Bounds on the charge gap of an acyclic C₇H₉ non-Kekulé triradical in the Hubbard model

The molecule is C₇H₉, with the SMILES [CH2]C(=C)C=C([CH2])[CH2]. Its seven carbons, numbered in that order, have one π orbital each, and the six bonds are 1–2–3, 4–5–6, 2–4 and 5–7. The Hamiltonian is H = −t Σ hᵢⱼ + U Σ nᵢ↑nᵢ↓, where hᵢⱼ = Σσ (c†ᵢσ cⱼσ + h.c.) hops along a bond. Here t = 1 and U = 6, so energies are in units of t.

E(N) is the lowest energy of this finite lattice model with N π electrons and any spin. We bound Δ = E(8) + E(6) − 2E(7), the model's ionization energy less its electron affinity.

Bounds are rounded outwards (lower ones down, upper ones up). Differences and percentages come from the printed numbers.

The Hückel levels are ±2, ±1.414 and 0 (three times), so seven free electrons leave an open shell, with three in the three orbitals at 0. The graph is bipartite, so particle–hole symmetry gives E(8) = E(6) + 6.

energy | N = 6 | N = 7 | N = 8 | second difference
free electrons | −6.828 | −6.828 | −6.828 | 0.000
least interaction energy | 0 | 0 | 6 | 6
best determinant found (upper bounds) | −2.851 | −1.933 | 3.149 | 4.164
Lanczos vector (upper bounds) | −3.670 | −2.383 | 2.330 | 3.426

The Lanczos vectors have spins 0, 3/2 and 0. To prove Δ > 0, lower bounds on E(6) and E(8) must add up to more than 2×(−2.383) = −4.766. For each N we minimize ⟨H⟩ over moments for which ⟨A†B⟩ is a positive semidefinite matrix and ⟨A†(Σnᵢ − N)⟩ = 0, averaging over the eight permutations of the atoms that preserve H, and verify the dual solution in interval arithmetic. For N = 7 every multiplet has a member with total Sᶻ = ½, so that is fixed too. Rung 0 draws A and B from 1, cᵢσ, nᵢ, nᵢ↑nᵢ↓, cᵢ↑cᵢ↓ and the spins Sᵢ, and each later rung adds a family, all together with adjoints, spin-rotated images and i ↔ j.

rung | added | most moments | seconds | E(6) ≥ | E(7) ≥ | E(8) ≥ | Δ ≥ | Δ ≤
0 | – | 59 | 0.4 | −6.829 | −6.829 | −0.829 | −2.892 | 12.318
1 | nᵢ↓cᵢ↑ on the 7 atoms | 77 | 0.4 | −4.686 | −3.056 | 1.314 | 1.394 | 4.772
2 | Sᶻᵢcⱼ↑ + S⁻ᵢcⱼ↓ on the 6 bonds | 125 | 0.6 | −4.083 | −2.585 | 1.917 | 2.600 | 3.830
3 | Sᶻᵢcₖ↑ + S⁻ᵢcₖ↓ on the 7 pairs i, k two bonds apart | 201 | 0.9 | −3.938 | −2.450 | 2.062 | 2.890 | 3.560
4 | S⁺ᵢcⱼ↓ on the 6 bonds | 268 | 1.2 | −3.933 | −2.446 | 2.067 | 2.900 | 3.552
5 | Sᵢ×Sⱼ on the 6 bonds | 281 | 1.3 | −3.933 | −2.446 | 2.067 | 2.900 | 3.552
6 | c†c and cc on all 21 pairs (the D, Q and G conditions) | 432 | 2.9 | −3.906 | −2.438 | 2.094 | 2.954 | 3.536
7 | nᵢcⱼ↑ on the 6 bonds | 506 | 3.9 | −3.874 | −2.432 | 2.126 | 3.018 | 3.524
8 | the spin-½ parts of c†cc, one factor per atom, on the 7 connected triples | 789 | 10 | −3.799 | −2.408 | 2.201 | 3.168 | 3.476

Rung 1 is the first to prove Δ > 0. By the last, seven electrons are favoured over both 6 and 8 for every chemical potential between −2.383 + 3.799 = 1.416 and 2.201 + 2.383 = 4.584. Rung 2 shows that the determinants' 4.164 is too high. The last brackets on the three energies are 0.129, 0.025 and 0.129 wide, which makes that on Δ 0.308 wide, or 9.0% of the trial states' |Δ|.

Rung 8 gives these bounds when it is told less about the sector.

rung 8 with | E(6) ≥ | E(7) ≥ | E(8) ≥ | Δ ≥ | Δ ≤
no condition on Sᶻ | −3.799 | −2.411 | 2.201 | 3.168 | 3.482
only ⟨Σnᵢ⟩ = N | −3.800 | −2.413 | 2.200 | 3.166 | 3.486

These are some of the last rung's uncertified moments, with the symmetry-averaged trial states' in brackets.

moment | N = 6 | N = 7 | N = 8
⟨n₁⟩ | 0.896 (0.916) | 1.000 (1.000) | 1.104 (1.085)
⟨n₂⟩ | 0.813 (0.816) | 1.000 (1.000) | 1.187 (1.184)
⟨n₄⟩ | 0.789 (0.705) | 1.000 (1.000) | 1.211 (1.294)
Σ⟨nᵢ↑nᵢ↓⟩ | 0.201 (0.217) | 0.327 (0.324) | 1.201 (1.217)

For other values of U rung 8 gives:

U | E(6) | E(7) | E(8) | Δ ≥ | trial Δ | Δ ≤
1 | [−5.891, −5.886] | [−5.633, −5.629] | [−4.891, −4.886] | 0.476 | 0.486 | 0.494
2 | [−5.197, −5.175] | [−4.648, −4.635] | [−3.197, −3.175] | 0.876 | 0.920 | 0.946
4 | [−4.313, −4.229] | [−3.252, −3.225] | [−0.313, −0.229] | 1.824 | 1.992 | 2.046
8 | [−3.470, −3.318] | [−1.883, −1.863] | [4.530, 4.682] | 4.786 | 5.090 | 5.130
16 | [−2.869, −2.699] | [−0.982, −0.973] | [13.131, 13.301] | 12.208 | 12.548 | 12.566